Spin conditions in density-matrix bounds: diazirine (CH₂N₂) with C–H1 at 1.9 Å, (6e, 6o)

The model geometry is C2v, with these bond lengths in Å: each C–N 1.46; N1–N2 1.22; each C–H 1.09. Angle: H1–C–N1 118°. Dihedral: H1–C–N1–N2 about −104°. From there C–H1 is set to 1.9 Å, the pieces moving rigidly. H is the Coulomb Hamiltonian of 6 electrons in the 6 natural orbitals of a CASSCF/cc-pVDZ solution, averaged equally over ³A′ and ¹A′, with 8 inner orbitals (5 a′, 3 a″) kept full. This finite model is defined by its integrals in double precision, and its lower bounds say nothing about the continuum.

Orbitals (Cs labels; main atomic weights):
1 (a′): σ(N1–N2); N 2p 94%
2 (a′): mixed; N 2p 90%
3 (a′): σ(C–H1); H1 1s 50%, C 2p 35%
4 (a′): σ*(C–H1); H1 1s 49%, C 2p 31%
5 (a″): mixed; N 2p 99%
6 (a″): σ*(N1–N2); N 2p 73%, N 2s 22%

The determinant Φ with occupations |221100⟩ and unpaired spins up lies at −147.6523 hartree. E is H's lowest triplet eigenvalue, in millihartree (mEh) from there, and −E will be called the correlation energy. How much does each way of imposing the spin tighten the lower bound, and can the bounds order the triplet and the singlet of this H?

Energy bounds are rounded outwards (lower ones down, upper ones up). The gaps and percentages that follow come from the printed numbers.

⟨H⟩ is linear in the one- and two-electron density matrices (the moments), so its minimum under conditions that every state obeys is a lower bound, here certified in interval arithmetic. The minimizing moments are called the optimum. With annihilators a, occupations n = a†a and their total N, ⟨B†B⟩ ≥ 0 for any linear combination B of monomials aa (D), a†a† (Q) or a†a (G). For aaa (T1) or a†aa (T2), the three-electron terms cancel in ⟨B†B + BB†⟩ ≥ 0. T2′ is ⟨B†B + CC†⟩ ≥ 0, where C is of type a†aa and B adds single annihilators to it.

Full CI (93 ³A′ functions) gives a state Ψ with the leading weights |221100⟩ 0.951, |201120⟩ 0.025, |111111⟩ 0.012, |021102⟩ 0.0048, |210120⟩ 0.0024, |211020⟩ 0.0017 and occupations 1.976, 1.931, 0.997, 0.998, 0.074, 0.024. Ψ proves E ≤ −77.812 and is numerically exact, so a lower bound's gap to that is its own slack. The lowest singlet (¹A′, led by |222000⟩ 0.861, |220200⟩ 0.089) is at most −179.309, the lowest quintet (⁵A″, led by |211110⟩ 0.989, |011112⟩ 0.0068) is at most 206.0 and the lowest septet (⁷A′, led by |111111⟩ 1.00) is at most 1111.9.

With only ⟨X(N − 6)⟩ = 0, for X = 1 or a†a, every spin is admitted, so the singlet caps the bound at −179.309. ⟨X(S_z − 1)⟩ = 0 admits every S ≥ 1. ⟨S²⟩ = 2 on spin-averaged moments admits mixtures, such as 2/3 singlet and 1/3 quintet (2/3×0 + 1/3×6 = 2). Those trial states give 2/3×(−179.309) + 1/3×206.0 ≈ −50.9, which is above E, so this mixture does no harm. One can also fix ⟨S²⟩ together with any S_z of the triplet. In the top component, S_z = 1, which is Ψ's and has 4 ↑ and 2 ↓ electrons, ⟨S₋S₊⟩ = 2 − 1×2 = 0, so ⟨XS₊⟩ = 0 as well.

Lower bounds on E, with gaps over the correlation energy:
imposed | moments | DQG | DQG+T1 | DQG+T1+T2′ | seconds | ⟨S²⟩ at DQG
no spin | 204 | −182.8 (135%) | −180.5 (132%) | −179.5 (131%) | 0.04/0.08/0.5 | 0.01
S², averaged | 204 | −92.05 (18%) | −79.113 (1.7%) | −78.294 (0.62%) | 0.04/0.09/0.4 | 2.00
S_z = 1 alone | 500 | −79.86 (2.6%) | −78.767 (1.2%) | −77.876 (0.082%) | 0.2/0.3/2.3 | 2.00
S², S_z = 0 | 500 | −92.04 (18%) | −79.051 (1.6%) | −78.237 (0.55%) | 0.2/0.3/2.0 | 2.00
S², S_z = 1, S₊ | 500 | −79.84 (2.6%) | −78.763 (1.2%) | −77.872 (0.077%) | 0.2/0.3/2.2 | 2.00

The top component closes 86% of the averaged DQG gap. In a true triplet, the projection theorem gives that component's n↑, n↓ = n/2 ± 1/2 ⟨s·S⟩ for an orbital with occupation n and spin s. At the DQG optima (uncertified):
orbital | n↑, n↓ in Ψ | top component | averaged n | averaged ⟨s·S⟩ | implied n↑, n↓
1 | 0.988, 0.988 | 0.987, 0.987 | 1.969 | 0.017 | 0.993, 0.976
2 | 0.968, 0.963 | 0.966, 0.960 | 1.888 | 0.058 | 0.973, 0.915
3 | 0.997, 0.000 | 0.997, 0.001 | 1.116 | 0.924 | 1.020, 0.096
4 | 0.998, 0.000 | 0.997, 0.000 | 0.878 | 0.919 | 0.899, −0.021
5 | 0.037, 0.036 | 0.041, 0.039 | 0.118 | 0.069 | 0.094, 0.025
6 | 0.012, 0.012 | 0.013, 0.013 | 0.030 | 0.014 | 0.022, 0.008
No triplet has n₃↑ = 1.020 or n₄↓ = −0.021.

Even in the top component, the DQG optimum violates T1, for example on orbitals 1 [σ(N1–N2)], 2, 5 [mixed] and 6 [σ*(N1–N2)]. Take B₁ = a₅↑a₂↓a₁↑ and B₂ = a₆↑a₁↓a₁↑ (braces are anticommutators).
rounded mean of | Ψ | DQG
{B₁†, B₁} = n₁↑n₂↓n₅↑ + (1−n₁↑)(1−n₂↓)(1−n₅↑) = 1 − n₁↑ − n₂↓ − n₅↑ + n₁↑n₂↓ + n₁↑n₅↑ + n₂↓n₅↑ | 0.0081 | 0.0092
{B₂†, B₂} = n₁↑n₁↓n₆↑ + (1−n₁↑)(1−n₁↓)(1−n₆↑) | 0.0004 | −0.0001
{B₁†, B₂} = [n₁↑ + (1−n₁↑)]a†₂↓a†₅↑a₆↑a₁↓ = a†₂↓a†₅↑a₆↑a₁↓ | −0.0016 | −0.0023
The last column's −0.0001 for B₂ is already impossible, and the cross term makes it worse. For B = B₁ + 3B₂, ⟨B†B + BB†⟩ = 0.0092 − 9×0.0001 − 6×0.0023 = −0.0055, against 0.0021 in Ψ. Alone, this 2×2 block gives E ≥ −79.810, closing 1.5% of the gap.

There too, the DQG optimum violates T2, for example on orbitals 1 [σ(N1–N2)], 5 [mixed] and 6 [σ*(N1–N2)]. Take B₁ = a†₅↑a₅↓a₁↓ and B₂ = a†₆↑a₆↓a₁↓.
rounded mean of | Ψ | DQG
{B₁†, B₁} = n₁↓(1−n₅↑)n₅↓ + (1−n₁↓)n₅↑(1−n₅↓) = n₅↑ − n₁↓n₅↑ + n₁↓n₅↓ − n₅↑n₅↓ | 0.0081 | 0.0089
{B₂†, B₂} = n₁↓(1−n₆↑)n₆↓ + (1−n₁↓)n₆↑(1−n₆↓) | 0.0007 | 0.0000
{B₁†, B₂} = [n₁↓ + (1−n₁↓)]a†₅↓a†₆↑a₆↓a₅↑ = a†₅↓a†₆↑a₆↓a₅↑ | −0.0024 | −0.0023
For B = B₁ + 3B₂, the last column gives ⟨B†B + BB†⟩ = 0.0089 + 9×0.0000 − 6×0.0023 = −0.0049, against 0.0000 in Ψ. Alone, this 2×2 block gives E ≥ −79.803, closing 1.8% of the gap.

With averaged moments, the DQG optimum violates T1, for example on orbitals 2 [mixed], 4 [σ*(C–H1)] and 5 [mixed]. For B = a₅↑a₄↓a₂↑, {B†, B} = n₂↑n₄↓n₅↑ + (1−n₂↑)(1−n₄↓)(1−n₅↑) = 1 − n₂↑ − n₄↓ − n₅↑ + n₂↑n₄↓ + n₂↑n₅↑ + n₄↓n₅↑ has the mean 0.001 in the averaged Ψ, but −0.015 in that optimum.

The singlet is bounded with averaged moments and ⟨S²⟩ = 0. With the top component's bounds and the two trial energies, that encloses its height above the triplet.
conditions | singlet ≥ | at least | at most
DQG | −182.55 | −182.55 − (−77.812) = −104.738 | −179.309 − (−79.84) = −99.469
DQG+T1 | −180.447 | −180.447 − (−77.812) = −102.635 | −179.309 − (−78.763) = −100.546
DQG+T1+T2′ | −179.454 | −179.454 − (−77.812) = −101.642 | −179.309 − (−77.872) = −101.437
DQG proves that the singlet is the lower of the two in these orbitals, and the last rung pins the splitting to a width of 0.205, or 0.20% of the trial energies' difference.